Spectral gap of a quantum graph with 14 vertices and 19 wires

The wires are AH, BE, CF, EM, FG, HK, JN of length 1; AB, AL, BC, BD, CK, DI, DJ, EF, FH, GI, GJ, IK of length 2. The Hamiltonian is −d²/dx², with ψ continuous and outgoing slopes that add up to zero at each vertex, so λ₁ = 0. Bound the gap λ₂. Does deleting a wire raise it or lower it?

Bounds are rounded outwards (lower ones down, upper ones up). Percentages and ratios come from the printed bounds.

Cutting AL, EM or JN disconnects the graph, so rearrangement compares it only with an interval of the same length 31 (Nicaise): λ₂ ≥ π²/961 ≥ 0.0102.

From above, take ψ linear on each wire, with A = 6, B = 2, C = 2, D = −4, E = 2, F = 1, G = −3, H = 4, I = −3, J = −8, K = 2, L = 9, M = 2, N = −9.

wire | ℓ | ∫ψ′² | ∫ψ | ∫ψ²
AB | 2 | 8 | 8 | 104/3
AH | 1 | 4 | 5 | 76/3
AL | 2 | 9/2 | 15 | 114
BC | 2 | 0 | 4 | 8
BD | 2 | 18 | −2 | 8
BE | 1 | 0 | 2 | 4
CF | 1 | 1 | 3/2 | 7/3
CK | 2 | 0 | 4 | 8
DI | 2 | 1/2 | −7 | 74/3
DJ | 2 | 8 | −12 | 224/3
EF | 2 | 1/2 | 3 | 14/3
EM | 1 | 0 | 2 | 4
FG | 1 | 16 | −1 | 7/3
FH | 2 | 9/2 | 5 | 14
GI | 2 | 0 | −6 | 18
GJ | 2 | 25/2 | −11 | 194/3
HK | 1 | 4 | 3 | 28/3
IK | 2 | 25/2 | −1 | 14/3
JN | 1 | 1 | −17/2 | 217/3
all | 31 | 95 | 4 | 1493/3

With its mean removed, λ₂ ≤ 95/(1493/3 − 4²/31) = 1767/9247 ≤ 0.1911.

On all such functions, ∫ψ′² − 0.18∫ψ² has the diagonal (1.7, 2.08, 1.7, 1.14, 2.26, 2.64, 1.7, 2.26, 1.14, 1.7, 1.7, 0.38, 0.94, 0.94) and the off-diagonals −1.03 for ℓ = 1 and −0.56 for ℓ = 2. Of its pivots 1.70, 1.90, 1.53, 0.957, 1.52, 1.51, 0.998, 0.851, −0.028, 49.1, 3.72, 0.184, 0.440, 0.057, one is negative, so these functions' gap exceeds 0.18. The rest of a general ψ vanishes at the vertices, adds its energy without a cross term, and costs at least π²/4. By Cauchy–Schwarz, 1/λ₂ ≤ 1/0.18 + 4/π², so λ₂ ≥ 0.1677. Dividing the wires into equal elements, the same two arguments give:

length | nodes | lower | upper | width/upper | time
1 | 26 | 0.1798 | 0.1832 | 1.9% | 2 ms
1/2 | 57 | 0.18030 | 0.18114 | 0.46% | 3 ms
1/4 | 119 | 0.18041 | 0.18063 | 0.12% | 10 ms
1/8 | 243 | 0.180445 | 0.180498 | 0.029% | 50 ms

On a wire of length ℓ, a solution of energy k² is fixed by its end values, which allows an exact count. The number of levels below k² is Σ⌊kℓ/π⌋ plus the number of negative Gaussian pivots of the vertex matrix with diagonal Σ cot kℓ and off-diagonals −1/sin kℓ.

Here every kℓ is below π, so only the pivots count.

k | pivots, A to N | count
0.42479 | 3.97, 4.40, 3.57, 2.19, 3.51, 3.43, 2.25, 1.73, −0.724, 16.2, 7.39, 0.381, 1.00, 0.00014 | 1
0.4248 | 3.97, 4.40, 3.57, 2.19, 3.51, 3.43, 2.25, 1.72, −0.725, 16.2, 7.39, 0.381, 1.00, −2.6×10⁻⁶ | 2

The count alone gives 0.1804465 ≤ λ₂ ≤ 0.1804551, and its lower bound is 18 times the first one.

Deleting a wire removes both a connection and some length. The same count is repeated for each wire that lies on a loop.

deleted | trial ψ at its vertices | new λ₂ ≥ | new λ₂ ≤ | change of midpoint
BD | 2, −4 | 0.11505 | 0.11506 | −36%
GJ | −3, −8 | 0.13974 | 0.13975 | −23%
IK | −3, 2 | 0.13775 | 0.13776 | −24%
AB | 6, 2 | 0.14293 | 0.14294 | −21%
DJ | −4, −8 | 0.16216 | 0.16217 | −10%
FG | 1, −3 | 0.10025 | 0.10026 | −44%
FH | 1, 4 | 0.16575 | 0.16576 | −8.1%
AH | 6, 4 | 0.11803 | 0.11804 | −35%
HK | 4, 2 | 0.14922 | 0.14923 | −17%
CF | 2, 1 | 0.17354 | 0.17355 | −3.8%
DI | −4, −3 | 0.17894 | 0.17895 | −0.83%
EF | 2, 1 | 0.17685 | 0.17686 | −2.0%
BC | 2, 2 | 0.18240 | 0.18241 | +1.1%
BE | 2, 2 | 0.18139 | 0.18140 | +0.52%
CK | 2, 2 | 0.18239 | 0.18240 | +1.1%
GI | −3, −3 | 0.18621 | 0.18622 | +3.2%

Among these, the largest rise is 3.2%, for GI, and the largest fall is 44%, for FG.